Delsarte–Yudin bounds for 90 particles on the sphere S⁴ with the logarithmic repulsion −ln r

N = 90 classical particles lie on the unit sphere in ℝ⁵, and r is the chord between two. The energy E sums −ln r over all 4005 pairs, and E₀ is its minimum.

Bounds are rounded outwards (lower ones down, upper ones up). Gaps come from the printed bounds, and shares of the gap are rounded so that they add up.

With t = x·y = 1 − r²/2, a pair has f(t) = −½ ln(2 − 2t). The zonal polynomials of S⁴ are P₁ = t, P₂ = (5t² − 1)/4, P₃ = (7t³ − 3t)/4, P₄ = (21t⁴ − 14t² + 1)/8, P₅ = (33t⁵ − 30t³ + 5t)/8, P₆ = (429t⁶ − 495t⁴ + 135t² − 5)/64, … By the addition theorem, each structure factor S_k = 1 + (1/45) Σ_pairs P_k(t) is a sum of squares. For h = Σ c_k P_k,
E = 4050 c₀ − 45 h(1) + Σ_pairs (f − h) + 45 Σ_(k≥1) c_k S_k,
so E₀ ≥ 4050 c₀ − 45 h(1) if h ≤ f and c₁, c₂, … ≥ 0.

Where should h touch f? The uniform moments are ⟨t^j⟩ = 0, 1/5, 0, 3/35, 0, 1/21, 0, 1/33, … If S₁ to S_m vanished, a particle's 89 partners would have Σ t^j = 90⟨t^j⟩ − 1 = −1, 17, −1, 47/7, −1, 23/7, −1, 19/11, … up to j = m. Rule m, the Gauss or Radau quadrature for these sums, puts w partners at each root t of a polynomial. As f's derivatives are nonnegative, its Hermite interpolant there is an h ≤ f. Each has c_k ≥ 0, and proves E₀ ≥ 45 Σ w f. The last column is the rule's own 1 + Σ w P_(m+1)(t), which no real configuration can make negative. All entries are calculated from the unrounded t and w.
m | polynomial | t (w) | f(t) | lower bound | S_(m+1)
1 | 89t + 1 | −0.011 (89) | −0.3522 | −1411 | −21
2 | (t + 1)(11t − 2) | −1 (14.54), 2/11 (74.46) | −0.6931, −0.2462 | −1278.6 | −23
3 | 21t² + t − 4 | −0.461 (43.22), 0.413 (45.78) | −0.5361, −0.07997 | −1207.5 | −9.0
4 | (t + 1)(14t² − 3t − 2) | −1 (4.2), −2/7 (49.89), 1/2 (34.91) | −0.6931, −0.4722, 0 | −1191.3 | −9.1
5 | 49t³ + 7t² − 19t − 1 | −0.674 (19), −0.052 (45.68), 0.583 (24.32) | −0.6040, −0.3719, 0.09040 | −1182.02 | −3.8
6 | (t + 1)(63t³ − 7t² − 21t + 1) | −1 (1.5), −0.549 (25.56), 0.047 (41.41), 0.613 (20.52) | −0.6931, −0.5653, −0.3224, 0.1278 | −1179.91 | −2.4
7 | 42t⁴ + 21t³ − 21t² − 7t + 1 | −0.819 (6.68), −0.419 (27.02), 0.111 (36.59), 0.626 (18.71) | −0.6456, −0.5214, −0.2878, 0.1456 | −1179.292 | 1.7
At m = 8, the rule has a root outside (−1, 1). Rule 7 has S₉ = 5.4, S₁₀ = 0.15, S₁₁ = −2.3, S₁₂ = 1.6, S₁₃ = 1.4.

For an explicit h of degree 5, round the nodes to −0.7, −0.7, −0.1, −0.1, 0.6, 0.6 (doubled where h is tangent). Calculated unrounded and shown to 5 decimals, f's divided differences are
order 0: −0.61189, −0.61189, −0.39423, −0.39423, 0.11157, 0.11157
order 1: 0.29412, 0.36277, 0.45455, 0.72257, 1.25
order 2: 0.11441, 0.15297, 0.3829, 0.75347
order 3: 0.06426, 0.17687, 0.52939
order 4: 0.08662, 0.27117
order 5: 0.14196
h = −0.61189 + 0.29412(t + 0.7) + 0.11441(t + 0.7)² + 0.06426(t + 0.7)²(t + 0.1) + 0.08662(t + 0.7)²(t + 0.1)² + 0.14196(t + 0.7)²(t + 0.1)²(t − 0.6)
= −0.34679 + 0.49564t + 0.22783t² + 0.1773t³ + 0.22858t⁴ + 0.14196t⁵
= −0.28163 + 0.60542 P₁ + 0.30417 P₂ + 0.17506 P₃ + 0.08708 P₄ + 0.03441 P₅.
Here f − h = (t + 0.7)²(t + 0.1)²(t − 0.6)² f⁽⁶⁾(ξ)/720 ≥ 0, h(1) = 0.9245 and E₀ ≥ −1182.3.

Rule 7 violates S₁₁ ≥ 0. Linear programs go further, with h ≤ f proved in interval arithmetic.
degree | k > 7 held at S_k ≈ 0 | nearest shells t (w) with w ≥ 0.01, uncertified | lower bound | next S_k ≤ −0.002 (k ≤ 24) | seconds
11 | 11 | −0.208 (16.41), 0.147 (31.22), 0.63 (18.18) | −1179.203 | S₁₂ = −0.32 | 0.06
12 | 11, 12 | −0.179 (15.7), 0.151 (30.38), 0.63 (18.16) | −1179.202 | – | 0.06

The best of 997 numerical descents has, numerically, 45 kinds of site, with t from −1 to 0.715. Its verified energy gives −1179.202 ≤ E₀ ≤ −1178.739. Random positions average −1107.30, so the correlation energy (the amount that the upper bound saves) is 71.44. Relative to the correlation energy, the gap is 325% at degree 1, 140% at 2, 40% at 3, 18% at 4, 4.6% at 5, 1.6% at 6, 0.77% at 7, 0.65% at 11 and 0.65% at 12.

Of the remaining gap of 0.463, Σ (f − h) supplies 92.0% (all shares are uncertified, and from unrounded values). Here the trial's pairs are assigned to the relaxed optimum's nearest shell in t:
r | partners, relaxed | partners, trial | share of gap
0.860 | 18.2 | 19.6 | 44.6%
1.303 | 30.4 | 26.53 | 8.9%
1.536 | 15.7 | 20.62 | 1.0%
1.737 | 20.0 | 18.89 | 4.9%
1.924 | 4.73 | 3.36 | 32.6%
The S_k supply 8.0%, with under 0.1% from those that the next table leaves out. Forbidding P_k at degree 12 adds the last column to the relative gap. A 0 means zero within the solvers' tolerance.
k | c_k | relaxed S_k | trial S_k | share of gap | loss
1 | 0.612 | 0 | 0 | 0% | 1500%
2 | 0.319 | 0 | 1.7×10⁻⁵ | under 0.1% | 273%
4 | 0.117 | 0 | 0.00079 | 0.9% | 34%
5 | 0.0630 | 0 | 0 | 0% | 14%
6 | 0.0271 | 0 | 0.021 | 5.5% | 3.3%
7 | 0.00830 | 0 | 0 | 0% | 0.64%
8 | 0 | 2.3 | 4.3 | 0% | 0
9 | 0 | 4.0 | 0 | 0% | 0
10 | 0 | 0.14 | 2.0 | 0% | 0
12 | 0.000139 | 0 | 1.2 | 1.6% | 0.0014%

No slack term can exceed the gap, so a ground state has every r ≥ 0.24 (by interval bounds on the last f − h; the trial's least is 0.754) and S₁ ≤ 0.463/(45c₁) ≤ 0.017, or |Σx| ≤ 1.3.